Contact forces on a line: energy bounds for AABB and AAABB with masses 1 : 3

Particles on a continuous line, at zero total momentum, have H = Σpᵢ²/2mᵢ − Σgᵢⱼ δ(xᵢ − xⱼ), with ħ = 1, masses m_A = 1 and m_B = 3, and couplings g_AA = 0, g_AB = 1 and g_BB = 3. Like particles are bosons. Bound the bottom E of the spectrum of AABB and AAABB, and test its stability.

Bounds given as decimals are rounded outwards (lower ones down, upper ones up), and decimal values of ε down. Percentages come from the printed numbers.

Pairs. If the kinetic energy is shared out as Σaᵢⱼpᵢⱼ², with pᵢⱼ conjugate to xᵢ − xⱼ, each attractive pair contributes at least −g²/4a. With μ the reduced mass, the naive a = 1/[2μ(N − 1)], for N particles, drops the pairs' overall motion, and Hall and Post's a = (mᵢ + mⱼ)/(2μΣm) does not. Their optimized version also mixes spectators' momenta into each pᵢⱼ (particles are numbered alphabetically). Percentages are gaps to the best upper bound, relative to its size.
For AABB, the attractive pairs AB and BB get a = (2/9, 1/9) and E ≥ 4 × (−9/8) − 81/4 = −99/4 (156%), or a = (1/3, 1/4) and E ≥ 4 × (−3/4) − 9 = −12 (24%). With p₁₃ = (p₁ − p₃)/2 − (51/128)p₂ − (7/16)p₄ and p₃₄ = (p₃ − p₄)/2, the shares can be a = (0.3087, 0.3285), rounded down, and E ≥ −10.089 (4.3%).
For AAABB, the attractive pairs AB and BB get a = (1/6, 1/12) and E ≥ 6 × (−3/2) − 27 = −36 (223%), or a = (8/27, 2/9) and E ≥ 6 × (−27/32) − 81/8 = −243/16 (36%). With p₁₄ = (p₁ − p₄)/2 − (77/192)(p₂ + p₃) − (7/16)p₅ and p₄₅ = (p₄ − p₅)/2, the shares can be a = (0.3075, 0.3261), rounded down, and E ≥ −11.78 (5.7%).

Orderings. Cut space into the orderings of the particles, and split each contact's g into shares y and y′ for the two orderings that meet there. In one ordering, give the particles numbers u that step up by y from left to right. Completing the squares |∂ᵢΨ + 2mᵢuᵢΨ|², with Σmu shifted to 0, absorbs those shares and leaves the energy ε = −2[Σmu² − (Σmu)²/Σm], so E ≥ min ε. One choice is y = g/2. Another is Barta's, 2mᵢuᵢ = −∂ᵢ ln ψ for ψ = exp(−Σκᵢⱼ|xᵢ − xⱼ|) with κ = μg, and then ε is ψ's local energy. Mirror images are counted together.
For AABB, κ = 0 (AA), 3/4 (AB) and 9/2 (BB).
ordering | ε for y = g/2 | 2mu from ψ | its ε
AABB | −183/16 | −3/2, −3/2, −3, 6 | −39/4
ABAB | −19/4 | −3/2, −9/2, 0, 6 | −21/2
ABBA | −13 | −3/2, −9/2, 9/2, 3/2 | −9
BAAB | −3 | −6, 0, 0, 6 | −12
Halving is limited by ABBA, where u = (0, 1/2, 2, 5/2) and E ≥ −2[19 − 10²/8] = −13 (34%). Barta's choice is limited by BAAB, and gives E ≥ −12 (24%).
For AAABB, κ = 0 (AA), 3/4 (AB) and 9/2 (BB).
ordering | ε for y = g/2 | 2mu from ψ | its ε
AAABB | −13 | −3/2, −3/2, −3/2, −9/4, 27/4 | −189/16
AABAB | −55/9 | −3/2, −3/2, −15/4, 0, 27/4 | −195/16
AABBA | −142/9 | −3/2, −3/2, −15/4, 21/4, 3/2 | −165/16
ABAAB | −43/9 | −3/2, −21/4, 0, 0, 27/4 | −213/16
ABABA | −7 | −3/2, −21/4, 0, 21/4, 3/2 | −183/16
BAAAB | −3 | −27/4, 0, 0, 0, 27/4 | −243/16
Halving is limited by AABBA, where u = (0, 0, 1/2, 2, 5/2) and E ≥ −2[19 − 10²/9] = −142/9 (42%). Barta's choice is limited by BAAAB, and gives E ≥ −243/16 (36%).

Best shares. Maximizing min ε, with y + y′ ≥ g at each contact, is a convex problem, whose solution is rounded here. The last column compares its multipliers with the orderings' probabilities in the best one-term trial state, each rounded so that they add up to 1. For AABB:
ordering | y | ε | probability
AABB | 0, 0.24, 1.5 | −9.691 | 0.411 / 0.394
ABAB | 0.102, 0.76, 0.893 | −9.683 | 0.209 / 0.203
ABBA | 0.107, 1.5, 0.107 | −9.688 | 0.349 / 0.375
BAAB | 0.898, 0, 0.898 | −9.677 | 0.031 / 0.028
So E ≥ −9.691, and with six decimals in y, E ≥ −9.688 (0.12%, 0.05 s).
For AAABB:
ordering | y | ε | probability
AAABB | 0, 0, 0.302, 1.5 | −11.18 | 0.210 / 0.187
AABAB | 0, 0.165, 0.698, 0.956 | −11.19 | 0.134 / 0.124
AABBA | 0, 0.174, 1.5, 0.044 | −11.18 | 0.469 / 0.510
ABAAB | 0.035, 0.835, 0, 0.96 | −11.18 | 0.065 / 0.056
ABABA | 0.04, 0.826, 0.826, 0.04 | −11.19 | 0.113 / 0.116
BAAAB | 0.965, 0, 0, 0.965 | −11.18 | 0.009 / 0.007
So E ≥ −11.19, and with six decimals in y, E ≥ −11.180 (0.27%, 0.03 s).

Upper bounds. The state exp(−Σ c × gap between neighbours) is continuous if each rate c depends only on the two groups that the gap separates, and an ordering then has weight Π1/c, as does its mirror image.
For AABB, ψ has c = 3/2 (A|ABB), 6 (B|AAB), 3 (AA|BB) and 6 (AB|AB), and the weighted mean of its ε gives E ≤ −396/41. Rates (1.6, 5.9, 3.1, 6) give −9.669, and a sum of six such terms gives −9.676 (2.1 s).
For AAABB, ψ has c = 3/2 (A|AABB), 27/4 (B|AAAB), 3 (AA|ABB), 27/4 (AB|AAB) and 9/2 (BB|AAA), and the weighted mean of its ε gives E ≤ −11.11. Rates (1.6, 6.6, 3.1, 6.8, 4.5) give −11.142, and a sum of six such terms gives −11.150 (0.9 s).

Result. The same method bounds the fragments, whose energies are the break-up thresholds. For AABB, −9.688 ≤ E ≤ −9.676. The thresholds obey E(ABB) ≥ −8.210, E(BB) + E(AA) ≥ −6.750, E(AAB) ≥ −0.763 and E(AB) + E(AB) ≥ −0.750, so AABB is stable by at least 1.4. For AAABB, −11.180 ≤ E ≤ −11.150. The thresholds obey E(AABB) ≥ −9.688, E(ABB) + E(AA) ≥ −8.210, E(AAA) + E(BB) ≥ −6.750 and E(AAAB) ≥ −1.159, and the rest are no lower than the last, so AAABB is stable by at least 1.4.